Frustrating spins 3/2 on a 6-site fragment of the triangular lattice

All 6 sites have spin s = 3/2. H = Σ J Sᵢ·Sⱼ over 6 bonds:
J = 1 on 1–2, 2–3, 3–5, 4–5, 5–6
J = x on 3–4
As x rises from 0, bound the first point x* at which the ground state's total spin changes.

Bounds are rounded outwards (lower ones down, upper ones up), and the intercepts and slopes of the states' lines are rounded up. Percentages come from the printed bounds.

Write H = A + xB. For x ≤ 0, Lieb–Mattis applies to the sublattices {1,3,4,6} and {2,5}, of spins 4×3/2 = 6 and 2×3/2 = 3, so S = 3. Let E be the lowest energy with S = 3, and F that of the other 9 sectors. Certified diagonalization (<0.1 s) gives, at x = 0:
S | multiplets | energy ≥ | slope ⟨B⟩ ≤
0 | 34 | −10.830 | −1.081
1 | 90 | −12.220 | 0.587
2 | 120 | −13.199 | 1.505
3 | 120 | −13.993 | 2.078
4 | 96 | −11.736 | 2.054
5 | 64 | −8.674 | 2.059
6 | 35 | −4.892 | 2.051
The 3 sectors left out have energy ≥ −0.412.

Split B into solvable pieces:
  S₃·S₄ ≥ −(3/2)×(3/2 + 1) = −3.75
So B ≥ −3.75. By Weyl, F ≥ −13.199 − 3.75x while E's state at x = 0 gives E ≤ −13.992 + 2.078x, so x* ≥ 0.793/5.828 ≥ 0.136.

E and F are concave, so they lie above their chords and below their states' lines ⟨A⟩ + x⟨B⟩. The spin holds while one of E's lines is under F's chords, and has changed once one of F's lines is under E's chords. A coarse scan first finds the spin changed at x = 1, so start there.
x = 1: E ≥ −12.271 with line −13.096 + 0.827x, and F ≥ −13.548 (S = 1) with line −11.184 − 2.363x.
  −13.992 + 2.078x minus F's chord is −0.793 at 0 and 1.634 at 1, so x* ≥ 1×0.793/2.427 ≥ 0.32.
  −11.184 − 2.363x minus E's chord is 2.809 at 0 and −1.276 at 1, so x* ≤ 1×2.809/4.085 ≤ 0.69.
x = 0.5: E ≥ −13 with line −13.921 + 1.844x, and F ≥ −12.896 (S = 2) with line −12.733 − 0.325x.
  [0, 0.5] is safe: at worst, at 0.5, −12.999 < −12.896.
  −13.921 + 1.844x minus F's chord is −0.103 at 0.5 and 1.471 at 1, so x* ≥ 0.5 + 0.5×0.103/1.574 ≥ 0.532.
  −12.733 − 0.325x minus E's chord is 0.1045 at 0.5 and −0.787 at 1, so x* ≤ 0.5 + 0.5×0.1045/0.8915 ≤ 0.559.
x = 0.57: E ≥ −12.8732 with line −13.886 + 1.777x, and F ≥ −12.9249 (S = 2) with line −12.6379 − 0.5034x.
  −13.886 + 1.777x minus F's chord is −0.1015 at 0.5 and 0.05179 at 0.57, so x* ≥ 0.5 + 0.07×0.1015/0.15329 ≥ 0.5463.
  −12.6379 − 0.5034x minus E's chord is 0.1104 at 0.5 and −0.051638 at 0.57, so x* ≤ 0.5 + 0.07×0.1104/0.162038 ≤ 0.5477.

So 0.5463 ≤ x* ≤ 0.5477. The width is 0.26% of the lower end, and Weyl's bound reached 25% of that end. To first order in x, S = 0 would cross at (−10.83 + 13.993)/(2.078 + 1.081) ≈ 1.00. Classical spins start to cant near 0.500. Further diagonalization finds a ground state with S = 2 at x = 0.549; S = 1 at x = 1; S = 0 at x = 1.5, 2, 3, 5 and 10.